A wire network of eight cells at flux 1/6 per square

· · 1 · · ·
· 2 3 · · ·
4 4 4 5 · ·
6 7 4 5 5 5
· · 8 · · ·

Equal digits mark the unit squares of one cell, and thin wires follow the cells' outlines. With f = 1/6 flux quanta per square, bound the lowest eigenvalue λ of (−i d/ds − a)², where a is the vector potential along a wire and junctions are Kirchhoff. In a superconductor, λ sets the Little–Parks shift of Tc.

Bounds are rounded outwards (lower ones down, upper ones up). Percentages come from the printed bounds.

From the picture's lower left corner, the junctions are at A(2, 4), B(3, 4), C(1, 3), D(2, 3), E(3, 3), F(0, 2), G(1, 2), H(1, 1), I(2, 1), J(3, 1). A ring of length P whose flux is δ from an integer costs at least (2πδ/P)². Share out each wire's kinetic energy among rings:

cells enclosed | wires | P | flux | level | share | share×level ≥
1 | AB AB′ | 4 | 1/6 | π²/144 | 1/6 | 0.0114
2 | AC AD CD | 4 | 1/6 | π²/144 | 1/6 | 0.0114
5 | EJ EJ′ | 10 | 2/3 | π²/225 | 1/2 | 0.0219
6 | FG FH GH | 4 | 1/6 | π²/144 | 1/6 | 0.0114
7 | GH GI HI | 4 | 1/6 | π²/144 | 1/6 | 0.0114
8 | IJ IJ′ | 4 | 1/6 | π²/144 | 1/3 | 0.0228
1, 3 | AB′ AD BE DE | 6 | 1/3 | π²/81 | 1/3 | 0.0406
2, 3 | AB AC BE CD DE | 6 | 1/3 | π²/81 | 1/6 | 0.0203
6, 7 | FG FH GI HI | 6 | 1/3 | π²/81 | 1/6 | 0.0203
2, 4, 5 | AC AD CF DE EJ′ FG GI IJ | 18 | 3/2 | π²/324 | 1/6 | 0.0050
4, 5, 7 | CD CF DE EJ′ FG GH HI IJ | 16 | 3/2 | π²/256 | 1/3 | 0.0128
1, 2, 3, 4, 6, 8 | AB′ AC BE CF EJ FH GH GI IJ′ | 18 | 3/2 | π²/324 | 1/6 | 0.0050
2, 3, 4, 6, 7, 8 | AB AC BE CF EJ FH HI IJ′ | 14 | 3/2 | π²/196 | 1/3 | 0.0167

No wire's shares may exceed 1 in all, and each wire collects share×level from every ring through it. The phase θ is for later.

wire | cells beside it | ℓ | θ = 2πf∫x dy | share used | cost per probability
AB | 1, 3 | 1 | 0 | 2/3 | 0.0114 + 0.0203 + 0.0167 = 0.0484
AB′ | 1 | 3 | −π/3 | 2/3 | 0.0114 + 0.0406 + 0.0050 = 0.0570
AC | 2 | 2 | −π/3 | 1 | 0.0114 + 0.0203 + 0.0050 + 0.0050 + 0.0167 = 0.0584
AD | 2, 3 | 1 | −2π/3 | 2/3 | 0.0114 + 0.0406 + 0.0050 = 0.0570
BE | 3 | 1 | −π | 1 | 0.0406 + 0.0203 + 0.0050 + 0.0167 = 0.0826
CD | 2, 4 | 1 | 0 | 2/3 | 0.0114 + 0.0203 + 0.0128 = 0.0445
CF | 4 | 2 | 0 | 1 | 0.0050 + 0.0128 + 0.0050 + 0.0167 = 0.0395
DE | 3, 4 | 1 | 0 | 1 | 0.0406 + 0.0203 + 0.0050 + 0.0128 = 0.0787
EJ | 4, 5 | 2 | −2π | 1 | 0.0219 + 0.0050 + 0.0167 = 0.0436
EJ′ | 5 | 8 | −10π/3 | 1 | 0.0219 + 0.0050 + 0.0128 = 0.0397
FG | 4, 6 | 1 | 0 | 5/6 | 0.0114 + 0.0203 + 0.0050 + 0.0128 = 0.0495
FH | 6 | 2 | 0 | 5/6 | 0.0114 + 0.0203 + 0.0050 + 0.0167 = 0.0534
GH | 6, 7 | 1 | −π/3 | 5/6 | 0.0114 + 0.0114 + 0.0128 + 0.0050 = 0.0406
GI | 4, 7 | 2 | −2π/3 | 2/3 | 0.0114 + 0.0203 + 0.0050 + 0.0050 = 0.0417
HI | 7 | 1 | 0 | 1 | 0.0114 + 0.0203 + 0.0128 + 0.0167 = 0.0612
IJ | 4, 8 | 1 | 0 | 5/6 | 0.0228 + 0.0050 + 0.0128 = 0.0406
IJ′ | 8 | 3 | π/3 | 5/6 | 0.0228 + 0.0050 + 0.0167 = 0.0445

The cheapest wire bounds the whole, so λ ≥ 0.0395, set by CF. From above, London's trial state has constant modulus. If its phase winds (0, 0, 0, 1, 1, 0, 0, 0) times around the cells, its loop currents 2πj obey Kirchhoff's equations, with lengths as resistances and winding − flux as the source:

4j₁ − j₃ = −1/6
4j₂ − j₃ − j₄ = −1/6
−j₁ − j₂ + 4j₃ − j₄ = −1/6
−j₂ − j₃ + 10j₄ − 2j₅ − j₆ − 2j₇ − j₈ = 1 − 2/3
−2j₄ + 10j₅ = 1 − 2/3
−j₄ + 4j₆ − j₇ = −1/6
−2j₄ − j₆ + 4j₇ = −1/6
−j₄ + 4j₈ = −1/6

Thus j ≈ (−0.05876, −0.05660, −0.06835, 0.00861, 0.03505, −0.05211, −0.05039, −0.03951), and Σj×(right side) ≈ 0.06884. Times 4π², over the total length 33, this gives λ ≤ 0.08236. The windings (0, 0, 0, 1, 0, 0, 0, 0) give the next-lowest value, 0.1250.

Solving on each wire gives an exact count. The levels below k² number Σ⌊kℓ/π⌋ plus the negative pivots of the Hermitian matrix with diagonal Σ cot kℓ and off-diagonals −Σexp(iθ)/sin kℓ.

Here every kℓ is below π, so only the pivots count.

k | pivots, A to J | count
0.2766 | 9.58, 5.85, 6.25, 5.78, 2.85, 5.63, 6.28, 4.92, 5.37, 0.0047 | 0
0.2767 | 9.58, 5.85, 6.24, 5.78, 2.85, 5.63, 6.28, 4.92, 5.37, −0.00096 | 1

The count gives 0.076507 ≤ λ ≤ 0.076563. The rings reach 52% of that upper bound, and London's exceeds it by 7.6%.

The three methods at this and other fields:

flux f | rings' bound, best shares | λ | London's bound | windings
1/16 | 0.0224 | 0.0461 to 0.0462 | 0.0481 | (0, 0, 0, 0, 0, 0, 0, 0)
1/8 | 0.0370 | 0.0692 to 0.0693 | 0.0720 | (0, 0, 0, 1, 0, 0, 0, 0)
1/6 | 0.0409 | 0.076507 to 0.076563 | 0.0824 | (0, 0, 0, 1, 1, 0, 0, 0)
3/16 | 0.0329 | 0.0763 to 0.0764 | 0.0953 | (0, 0, 0, 1, 1, 0, 0, 0)
1/4 | 0.0262 | 0.0838 to 0.0839 | 0.195 | (0, 0, 0, 2, 1, 0, 0, 0)
3/8 | 0.0635 | 0.120 to 0.121 | 0.334 | (0, 0, 1, 2, 1, 0, 0, 0)
1/2 | 0.0271 | 0.0959 to 0.0960 | 0.366 | (0, 0, 1, 2, 2, 1, 0, 1)